A moment bootstrap for the t–J model on a two-dimensional net with hexagons and two sites per cell at n = 3/4

Spin-½ electrons move on an infinite two-dimensional lattice with sites A and B in each cell, and the operators c are projected so that no site is doubly occupied. Each cell's bonds, with the far end's cell offset in brackets, are of two types:
  α: A–B, B–A(1,0)
  β: A–A(1,1)
Coordination numbers are 4 for A, and 2 for B.

  H = Σ_bonds [−t T_ij + J(S_i·S_j − (1/4) n_i n_j)],

with T_ij = Σ_σ (c†_iσ c_jσ + h.c.), n_i = n_i↑ + n_i↓ and S_i the spin at i. Here t = 1 and J = 0.4. There are n = 3/4 electrons per site, or 3/2 per cell, and e is the ground-state energy per site. Which families of operators raise the lower bound on e most?

Bounds on e are rounded outwards (lower ones down, upper ones up). Gaps and percentages come from the rounded bounds.

For any operators O_a, the matrix ⟨O_a† O_b⟩ is positive semidefinite. The expectation values (moments) of a ground state averaged over the symmetries of H obey this. So the least energy of all symmetric moments that do, and that have the given density, is a lower bound, which a sum of squares certifies. Sites are named by position, so B10 is site B of cell (1,0). The equations of motion
  [c↑(A11), H] = −[c↑(A00) + c↑(B01) + c↑(B11) + c↑(A22)] − 0.1 [n(A00) + n(B01) + n(B11) + n(A22)] c↑(A11) + 0.2([S(A00) + S(B01) + S(B11) + S(A22)]·σ c(A11))↑ + 0.5 n(A11) [c↑(A00) + c↑(B01) + c↑(B11) + c↑(A22)] − (S(A11)·σ [c(A00) + c(B01) + c(B11) + c(A22)])↑,
  [c↑(B00), H] = −[c↑(A00) + c↑(A10)] − 0.1 [n(A00) + n(A10)] c↑(B00) + 0.2([S(A00) + S(A10)]·σ c(B00))↑ + 0.5 n(B00) [c↑(A00) + c↑(A10)] − (S(B00)·σ [c(A00) + c(A10)])↑
suggest which O to try, with σ the Pauli matrices.

Positive density matrices on single bonds, kept throughout, give e ≥ −1.0721. At that optimum the amplitudes g = ⟨c†_i↑ c_j↑⟩ around site A have Σg² = 2 × 0.1197² + 2 × 0.1609² ≈ 0.080, within Pauli's limit ⟨n↑⟩(1 − ⟨n↑⟩) = 0.339 × 0.661 ≈ 0.224. Operators are taken from windows: those of radius 0 to 3, counted in bonds, around the sites A00 B00 A10 A11 B11 A21 hold 6, 14, 28 and 46 sites. Taking as O every c_i and c†_i in the largest window gains nothing at this precision. That optimum has Σg² = 2 × 0.1197² + 2 × 0.1609² ≈ 0.080. The site is empty, spin up or spin down with probabilities 0.322, 0.339 and 0.339, and Cauchy–Schwarz limits Σg² to 0.322 × 0.339 ≈ 0.109.

Upper bounds come from trial states. Uncorrelated sites, filled at random, have energy −27/320. A Fermi sea with one fixed spin direction on each site in a tripled cell (a net spin of 0.21 per site, densities that differ by up to 0.26 on equivalent sites) gives e ≤ −0.5669. Separate strips holding 11/12 of the bonds, in matrix-product states of bond dimension 120, give e ≤ −0.6772. A gap is the distance from a lower bound to −0.6772, relative to the energy −27/320 + 0.6772 ≈ 0.5928 gained over the uncorrelated sites.

Each round now tries every remaining family and keeps the best. One-site operators fill the window of radius 2, and the others that of radius 1, which has 14 bonds. Here a pair i, j is a bond; a triple i, j, k is any three connected sites; l is two bonds from i; ñ_i = n_i − 2/3. Adjoints and all spin components are included. The 5-site ρ is the density matrix of the sites A00 B01 A11 B11 A22. A ground state also has ⟨[H, O]⟩ = 0, which is tried for number-conserving O of low degree whose equation needs no new moments. Trials above a size limit were skipped. Each entry is the rise of the rounded lower bound, in percent of the distance 0.3949 from −1.0721 to the upper bound, and 0 stands for anything under 0.05.
family | new moments at first | round 1 | round 2 | round 3 | round 4
{n_i, S_i, c†_i c_j} | 232 | 36.8 | 0.4 | 0.8 | not tried
c_i c_j | 40 | 0 | 1.2 | 0.7 | 0.3
ñ_i c_j | 183 | 15.4 | 1.7 | not tried | not tried
S_i c_j | 241 | 64.4 | kept | kept | kept
S_i S_j | 56 | 8.8 | 0 | 0 | 0
ñ_i ñ_j c_k | 912 | 1.5 | 0.7 | not tried | not tried
c†_i c_l | 253 | 0 | 0 | 0 | not tried
ñ_i c_l | 467 | 0 | 0.2 | not tried | not tried
S_i c_l | 688 | 0 | 3.1 | kept | kept
5-site ρ | 193 | 53.0 | 1.5 | 1.2 | kept
⟨[H, O]⟩ = 0 | 0 | no equations | no equations | 0.1 | 0.2
Once S_i c_j is in, the gain from S_i c_l grows from 0% to 3.1%. Once S_i c_j is in, the gain from c_i c_j grows from 0% to 1.2%. Most of what 5-site ρ offered in round 1 is also supplied by S_i c_j. Most of what {n_i, S_i, c†_i c_j} offered in round 1 is also supplied by S_i c_j.

In the ladder each row adds to those above it. The last columns are some uncertified means at one optimum. Sums and limits use their unrounded values.
added | moments | largest matrix | seconds for this solve alone | lower bound | gap | T_ij on α | S_i·S_j on α | T_ij on β | S_i·S_j on β | n_i n_j on β | Σg² | its Cauchy–Schwarz limit
bonds only | 8 | 2 | <0.1 | −1.0721 | 67% | 0.479 | −0.375 | 0.644 | −0.267 | 0.356 | 0.080 | 0.109
c_i | 76 | 46 | <0.1 | −1.0721 | 67% | 0.479 | −0.375 | 0.644 | −0.267 | 0.356 | 0.080 | 0.109
S_i c_j | 317 | 74 | 0.4 | −0.8178 | 24% | 0.432 | −0.220 | 0.401 | −0.127 | 0.444 | 0.043 | 0.105
S_i c_l | 1313 | 130 | 4 | −0.8056 | 22% | 0.433 | −0.194 | 0.407 | −0.090 | 0.470 | 0.044 | 0.105
5-site ρ | 1451 | 130 | 6 | −0.8007 | 21% | 0.428 | −0.191 | 0.409 | −0.086 | 0.450 | 0.044 | 0.106
c_i c_j | 1483 | 130 | 6 | −0.7997 | 21% | 0.427 | −0.195 | 0.407 | −0.084 | 0.455 | 0.043 | 0.105
A spin with four neighbours has Σ_j S_i·S_j ≥ −1.5. In the row 'c_i', site A holds a spin with probability 0.678, which allows −1.017, yet the sum is −1.284. The later rows respect this to 0.01 at that site.

From the bound −0.7997 after round 4, leaving out c_i costs 0.0525; S_i c_j costs 0.0513; S_i c_l costs 0.0090; 5-site ρ costs 0.0032; c_i c_j costs 0.0010.

The gap 0.1225 of the best bound splits among the terms of H by the difference of their uncertified means:
term | coefficient per site | mean in the bound | in the best trial state | part of the gap
T_ij on α bonds | −1 | 0.4267 | 0.3580 | 0.0687
S_i·S_j on α bonds | 0.4 | −0.1946 | −0.1281 | 0.0266
T_ij on β bonds | −0.5 | 0.4071 | 0.3538 | 0.0267
Three smaller terms, not listed, make up 0.0005.

Result: −0.7997 ≤ e ≤ −0.6772, a gap of 21%. The best mean-field energy found, −0.5669, is too high by 0.1103 to 0.2328.